Order of two Bloch levels at Γ in a hexagonal lattice with plane group p6

A particle in the infinite continuum has H = −∇² + V, with

V = −0.4 C₁ + 0.3 C₂
C₁ = cos 2x + cos 2y + cos(2x − 2y)
C₂ = cos(3x − y) + cos(2x − 3y) + cos(x + 2y)

The coordinates are the phases bᵢ·r of the cell's reciprocal basis, so ∇² = ∂x² + ∂x∂y + ∂y², with energies in units of ħ²b₁²/2m. Reciprocal vectors G = (h, j) have integer entries, and |G|² = h² + hj + j².

At Bloch vector k = (0, 0), sector A is even under (x, y) → (y, −x + y). Sector B is odd under (y, −x + y). Bound their lowest levels, E_A and E_B, and Δ = E_B − E_A.

Bounds are rounded outwards (lower ones down, upper ones up), and each term in a sum's upper bound is rounded up. Percentages, and bounds on Δ for this V, come from the printed numbers.

Term by term V ≥ −(0.4×3 + 0.3×3) = −2.1, and subdividing the cell proves V ≥ v = −1.51.

Sector A has symmetrized waves of kinetic energy 0, 1, 3, …, of which three are needed.

function | kinetic energy t | mean square
f₁ = 1 | 0 | 1
f₂ = cos 2x + cos 2y + cos(2x − 2y) | 4 | 3/2
f₃ = cos(3x − y) + cos(2x − 3y) + cos(x + 2y) | 7 | 3/2

C₁f₁ = f₂
C₂f₁ = f₃
Vf₁ = −0.4 f₂ + 0.3 f₃

So f₁ has energy θ = 0, and squared couplings (after normalization) w₂ = 0.4²×(3/2) = 0.24 and w₃ = 0.3²×(3/2) = 0.135. Orthogonal to f₁, H ≥ t + v ≥ 1 − 1.51 = −0.51. By the Schur complement, any E below −0.51 with Σ w/(t + v − E) ≤ θ − E is a lower bound. At E = −0.52 the sum is 0.24/3.01 + 0.135/6.01 ≤ 0.080 + 0.023 = 0.103, and θ − E = 0.52, so E_A ≥ −0.52. Temple's inequality gives nothing from f₁, since −0.51, the bound on the sector's second level, doesn't exceed θ. V averages −0.4 in f₂, so f₁ + u f₂ has energy (−1.2 u + 5.4 u²)/(1 + 1.5 u²), and u = 0.11 gives E_A ≤ −0.06.

Sector B starts at t = 1, 3, 4, …, of which eight are needed.

function | t | mean square
g₁ = sin x − sin y − sin(x − y) | 1 | 3/2
g₂ = sin(2x − y) − sin(x − 2y) − sin(x + y) | 3 | 3/2
g₃ = sin 2x − sin 2y − sin(2x − 2y) | 4 | 3/2
g₄ = sin(3x − y) − sin(2x − 3y) − sin(x + 2y) | 7 | 3/2
g₅ = sin(3x − 2y) − sin(2x + y) − sin(x − 3y) | 7 | 3/2
g₆ = sin 3x − sin 3y − sin(3x − 3y) | 9 | 3/2
g₇ = sin(4x − 2y) − sin(2x − 4y) − sin(2x + 2y) | 12 | 3/2
g₈ = sin(4x − y) − sin(3x − 4y) − sin(x + 3y) | 13 | 3/2

C₁g₁ = −(1/2) g₁ − (1/2) g₄ + (1/2) g₅ + (1/2) g₆
C₂g₁ = −(1/2) g₂ + (1/2) g₃ + (1/2) g₅ − (1/2) g₆ − (1/2) g₇ + (1/2) g₈
Vg₁ = 0.2 g₁ − 0.15 g₂ + 0.15 g₃ + 0.2 g₄ − 0.05 g₅ − 0.35 g₆ − 0.15 g₇ + 0.15 g₈

Here θ = 1 + 0.2 = 1.2, and w₂ = 0.15² = 0.0225, w₃ = 0.15² = 0.0225, w₄ = 0.2² = 0.04, w₅ = 0.05² = 0.0025, w₆ = 0.35² = 0.1225, w₇ = 0.15² = 0.0225 and w₈ = 0.15² = 0.0225. E must stay below 3 − 1.51 = 1.49. At E = 1.09 the sum is 0.0225/0.4 + 0.0225/1.4 + 0.0425/4.4 + 0.1225/6.4 + 0.0225/9.4 + 0.0225/10.4 ≤ 0.057 + 0.017 + 0.010 + 0.020 + 0.003 + 0.003 = 0.110, and θ − E = 0.11, so E_B ≥ 1.09. Temple's inequality, with variance Σw = 0.255, gives 1.2 − 0.255/0.29 ≥ 0.32. V averages 0 in g₆, so g₁ + u g₆ has energy (1.2 − 0.7 u + 9 u²)/(1 + u²), and u = 0.045 gives E_B ≤ 1.19.

So far 1.15 ≤ Δ ≤ 1.71, which already puts A lower. Now let P project on a sector's n functions of least kinetic energy, listed above or not. Ritz's upper bound ignores the rest. Schur's lower bound keeps the couplings to them, but lowers V to −1.51 among them. Aronszajn's lowers W = V + 1.51 ≥ 0 to WP(PWP)⁻¹PW, and also bounds the second level, which Temple's inequality needs.

sector | n | Ritz (upper) | Schur | Aronszajn | Temple | (upper − best lower)/splitting | time
A | 1 | 0.00 | −0.52 | −0.52 | no bound | 42% | 3 ms
A | 3 | 0.00 | −0.12 | −0.11 | −0.51 | 8.9% | 3 ms
A | 7 | −0.08505 | −0.08565 | −0.08563 | −0.09393 | 0.047% | 3 ms
A | 16 | −0.0855812 | −0.0855846 | −0.0855846 | −0.0856875 | 0.00027% | 3 ms
B | 1 | 1.20 | 1.09 | 1.09 | 0.47 | 8.9% | 3 ms
B | 3 | 1.182 | 1.147 | 1.148 | 1.065 | 2.7% | 3 ms
B | 7 | 1.1552 | 1.1533 | 1.1533 | 1.1446 | 0.15% | 3 ms
B | 16 | 1.153580 | 1.153568 | 1.153568 | 1.153417 | 0.00097% | 4 ms

Hence 1.2391492 ≤ Δ ≤ 1.2391646, and A is lower. Among all the levels at this k (uncertified), E_A is band 1 and E_B is band 7.

First-order perturbation theory gives Δ = 1.2. Second order gives 0 − 0.24/4 − 0.135/7 ≈ −0.0793 for A, which is provably too high, by about 0.51% of |Δ|. For B it gives 1.2 − 0.0225/2 − 0.0225/3 − 0.0425/6 − 0.1225/8 − 0.0225/11 − 0.0225/12 ≈ 1.1549, which is provably too high, by about 0.11% of |Δ|.

With λV in place of V, the two unrounded second-order sums predict Δ ≈ 1 + 0.2 λ + 0.03422 λ².

λ | predicted | certified Δ
−1 | 0.834 | [0.830, 0.831]
0.25 | 1.05 | [1.05, 1.06]
0.5 | 1.11 | [1.10, 1.11]
1 | 1.23 | [1.23, 1.24]
2 | 1.54 | [1.58, 1.59]
4 | 2.35 | [2.57, 2.58]